The quadrupole moment Θ_xx of nitrate from density matrices under an energy cap

Nitrate, NO₃⁻, is trigonal planar, in the yz plane with one bond along z. It has N–O = 1.25 Å. Ĥ is the Coulomb Hamiltonian of 6 electrons (26 more are frozen) in 7 orbitals: 1e″⁴ 1a₂′² of Hartree–Fock (RHF) in aug-cc-pVDZ, and the 4 virtual combinations closest to the STO-3G space. Its rounded integrals define a finite-basis problem, not the continuum one. Energies are in mEh, with totals counted from E(RHF) = −278.975 Eh. The Fock levels are 1e″ −243 (100% on O), 1a₂′ −227 (100% on O), 2a₂″ 399 (51% on O), 5a₁′ 770 (60% on O) and 5e′ 939 (52% on O). Percentages are uncertified weights of orbitals on sets of like atoms and, below, of vectors in excitations i → a of the RHF determinant (only the largest are listed).

ψ is the lowest of 136 ¹A₁ states (in C₂v), and A is the quadrupole moment Θ_xx, ½Σq(3x² − r²) over all charges q, about the centre of nuclear charge (in ea₀²). Operators are projected on these states. Enclose ⟨A⟩ in ψ by semidefinite programs over the 197 elements of the one- and two-electron density matrices, given the electron number N, the spin S and an upper bound U on the energy. Bounds are rounded outwards. Widths are taken from the printed bounds; other table entries, intermediate steps and diagnostics use unrounded values.

The one-electron matrix of A has the rounded eigenvalues 0.989, 1.52 (×2), 1.667, 1.775 (×2), 3.328, and the nuclei and frozen electrons add −8.134. Filling the unrounded ones from either end with 3 pairs gives A₋ = −0.08 ≤ A ≤ A₊ = 5.63. Shell by shell, RHF gives −8.134 (nuclei and frozen electrons) + 4×1.775 (1e″) + 2×3.328 (1a₂′) ≈ 5.62. Every state has ⟨O†O⟩ ≥ 0 for O ~ aa (D), a†a† (Q) and a†a (G), and ⟨O†O + OO†⟩ ≥ 0 for aaa (T1) and a†aa (T2). For O ~ a†a that keep its spin and spatial symmetry, the eigenstate ψ also obeys 3 Brillouin equations ⟨[Ĥ, O]⟩ = 0 (B) and, being the lowest, stability, ⟨[O†, [Ĥ, O]]⟩ ≥ 0 (St). So ⟨A⟩ lies between the extremes of A over all density matrices that pass these tests and have ⟨Ĥ⟩ ≤ U; no gap is needed. With U = −23.67, from full CI, verified dual solutions give these intervals, whose widths are in units of 0.0378, the distance from RHF's 5.6243 to the uncertified true 5.5865:
conditions | largest block | seconds | energy ≥ | ⟨A⟩ | width
D and occupations ≤ 2 | 10 | 0.32 | −870 | [0.83, 5.63] | 130
DQ | 10 | 0.43 | −43 | [5.33, 5.62] | 7.7
DQG | 13 | 0.70 | −25.4 | [5.553, 5.603] | 1.3
DQG + B | 13 | 0.71 | −25.4 | [5.553, 5.603] | 1.3
DQG + T1 + T2 | 86 | 9.6 | −23.715 | [5.5828, 5.5896] | 0.18
DQG + T1 + T2 + B | 86 | 9.8 | −23.715 | [5.5828, 5.5896] | 0.18

B removes under 3% of the DQG width. It cannot raise the energy bound, since the relaxed set is closed under orbital rotations. T1 and T2 take the distance from that bound to U from 1.73 to 0.045, for which a square-root law predicts a width of 0.05×√(0.045/1.73) ≈ 0.0081; it is 0.0068. Keeping occupations between 0 and 2, DQG + B gives [5.50, 5.61] without D, [5.39, 5.61] without Q and [5.33, 5.62] without G.

On states of this N and S, with the squares O†O sorted by O's spin, the DQG certificates read, with rounded multipliers, A − 5.553 ⪰ 0.00972(U − Ĥ) + squares, whose mean in ψ includes 26% from singlet G, 26% from singlet D and 19% from triplet G; and 5.603 − A ⪰ 0.00491(U − Ĥ) + squares, whose mean in ψ includes 35% from singlet G, 28% from singlet Q and 16% from triplet G. DQG's extreme one-electron density matrices (uncertified) differ most in:
element | of A | at the minimum | in ψ | at the maximum
2a₂″ | 0.989 | 0.063 | 0.040 | 0.023
1e″ (one orbital) | 1.775 | 1.969 | 1.979 | 1.987
1a₂′ | 3.328 | 1.988 | 1.997 | 1.998
5e′ (one orbital) | 1.52 | 0.004 | 0.002 | 0.001
The minimum has a violated doublet T2 condition, led by a†(1e″) a(1e″) a(2a₂″). The maximum has a violated doublet T2 condition, led by a†(1e″) a(1e″) a(2a₂″).

Looser caps give these intervals, beside the extremes over genuine states under the same cap:
cap U | all ¹A₁ states (uncertified) | DQG | DQG + B | DQG + B + St
none | – | [−0.08, 5.63] | [−0.08, 5.63] | [0.56, 5.63]
0 (RHF) | [5.40, 5.62] | [5.34, 5.63] | [5.34, 5.63] | [5.34, 5.63]
−23.2 (CISD) | [5.575, 5.597] | [5.549, 5.605] | [5.549, 5.605] | [5.549, 5.605]
−23.67 (full CI) | [5.5851, 5.5878] | [5.553, 5.603] | [5.553, 5.603] | [5.553, 5.603]

With no cap, B and St leave 89% of DQG's interval, and B alone 100%. The RHF value, 5.62432, is first excluded by DQ, and DQG + T1 + T2 proves that correlation in this space lowers ⟨A⟩ by 0.0347 to 0.0416 ea₀². ⟨A⟩ is positive, as D and occupations ≤ 2 is the first to prove.